A stack of six layers of electrons

Fermions with the Coulomb interaction fill parallel planes, each with density 1/(πr_s²) and a neutralizing background in that plane, with no tunnelling. In Hartree units, we bound the ground-state energy per particle, ε, for d = 8, 20 and 40.

Layer | Height z | Charge | r_s | Flavours | Principal masses
1 | 0 | −1 | 20 | 4 | 1, 2
2 | d | −1 | 20 | 2 | 0.5
3 | 2d | −1 | 20 | 2 | 1, 2
4 | 3d | −1 | 15 | 1 | 1
5 | 4d | −1 | 15 | 2 | 1, 5
6 | 5d | −1 | 30 | 2 | 5, 20

Bounds on ε are rounded outwards (lower ones down, upper ones up). Gaps and the trial's gain come from the printed numbers.

A layer with ν flavours has kinetic energy at least t = 1/(ν m r_s²), and its Fermi sea has the exchange energy −8/(3π√ν r_s), with m the masses' geometric mean and exchange reduced by the ellipse. From above, each layer is independently a sea, a polarized sea or a crystal (a polarized determinant of Gaussians on a triangular lattice). Let x be its share of the particles.

Layer | Share x | t | Exchange | Best state | Kinetic | Potential
1 | 9/63 | 0.000442 | −0.0211 | crystal | 0.00444 | −0.05065
2 | 9/63 | 0.00250 | −0.0300 | crystal | 0.00866 | −0.04871
3 | 9/63 | 0.000884 | −0.0298 | crystal | 0.00444 | −0.05065
4 | 16/63 | 0.00444 | −0.0566 | crystal | 0.00890 | −0.06627
5 | 16/63 | 0.000994 | −0.0385 | crystal | 0.00631 | −0.06753
6 | 4/63 | 0.0000556 | −0.0194 | crystal | 0.00100 | −0.03592
So Σxt = 0.00193 and ε ≤ −0.0512.

From below (Onsager, Lieb–Narnhofer), smear each charge of layer i, and its background, over a ball of radius Rᵢ, and let zᵢⱼ be the layers' distances. By Newton's theorem that can only lower repulsion. The smeared energy is positive, once the self-energies 3x/(5R) are added. A sheet's potential is −2πn|z|, so unsmearing the backgrounds costs xᵢ⟨|zᵢⱼ + h − h′| − zᵢⱼ⟩/r_s,j² for each ordered pair of layers, h and h′ being heights in their balls. Within a layer that's 18xR/(35r_s²). For hollow shells 3/5 and 18/35 become 1/2 and 2/3.

d = 8 | 1 | 2 | 3 | 4 | 5 | 6
R | 15.5 | 13.6 | 12.4 | 11.5 | 12.1 | 15.2
R/r_s | 0.78 | 0.68 | 0.62 | 0.77 | 0.81 | 0.51
self-energy | 0.00553 | 0.00630 | 0.00691 | 0.01325 | 0.01259 | 0.00251
own background | 0.00285 | 0.00250 | 0.00228 | 0.00668 | 0.00702 | 0.00055
The overlap 4–5 (11.5 + 12.1 > 8) costs 0.00243, 1–2 (15.5 + 13.6 > 8) costs 0.00142, 3–4 (12.4 + 11.5 > 8) costs 0.00142, 2–3 (13.6 + 12.4 > 8) costs 0.00104 and 5–6 (12.1 + 15.2 > 8) costs 0.00096. The remaining overlaps 1–3, 1–4, 2–4, 2–5, 3–5, 3–6 and 4–6 together cost 0.00037. So ε ≥ 0.00193 − 0.04709 − 0.02188 − 0.00764, which certifies −0.0747.

d = 20 | 1 | 2 | 3 | 4 | 5 | 6
R | 19.4 | 18.1 | 17.9 | 15.1 | 15.2 | 22.5
R/r_s | 0.97 | 0.91 | 0.90 | 1.0 | 1.0 | 0.75
self-energy | 0.00442 | 0.00474 | 0.00479 | 0.01009 | 0.01003 | 0.00169
own background | 0.00356 | 0.00332 | 0.00329 | 0.00877 | 0.00882 | 0.00082
The overlap 1–2 (19.4 + 18.1 > 20) costs 0.00025, 5–6 (15.2 + 22.5 > 20) costs 0.00022, 2–3 (18.1 + 17.9 > 20) costs 0.00019, 3–4 (17.9 + 15.1 > 20) costs 0.00018 and 4–5 (15.1 + 15.2 > 20) costs 0.00015. So ε ≥ 0.00193 − 0.03576 − 0.02858 − 0.00099, which certifies −0.0634.

d = 40 | 1 | 2 | 3 | 4 | 5 | 6
R | 21.6 | 21.6 | 21.6 | 16.2 | 16.2 | 31.8
R/r_s | 1.1 | 1.1 | 1.1 | 1.1 | 1.1 | 1.1
self-energy | 0.00397 | 0.00397 | 0.00397 | 0.00941 | 0.00941 | 0.00120
own background | 0.00397 | 0.00397 | 0.00397 | 0.00940 | 0.00940 | 0.00115
The overlaps 1–2, 2–3 and 5–6 together cost less than 0.00001. So ε ≥ 0.00193 − 0.03193 − 0.03186 − 0.00001, which certifies −0.0619.

ε ≥ | d = 8 | d = 20 | d = 40
equal shells | −0.0789 (R = 10.1) | −0.0666 (R = 13.3) | −0.0654 (R = 14.9)
unequal shells | −0.0783 | −0.0659 | −0.0644
unequal balls | −0.0747 | −0.0634 | −0.0619
best gap/0.0531, the trial's gain over Σxt | 44% | 23% | 20%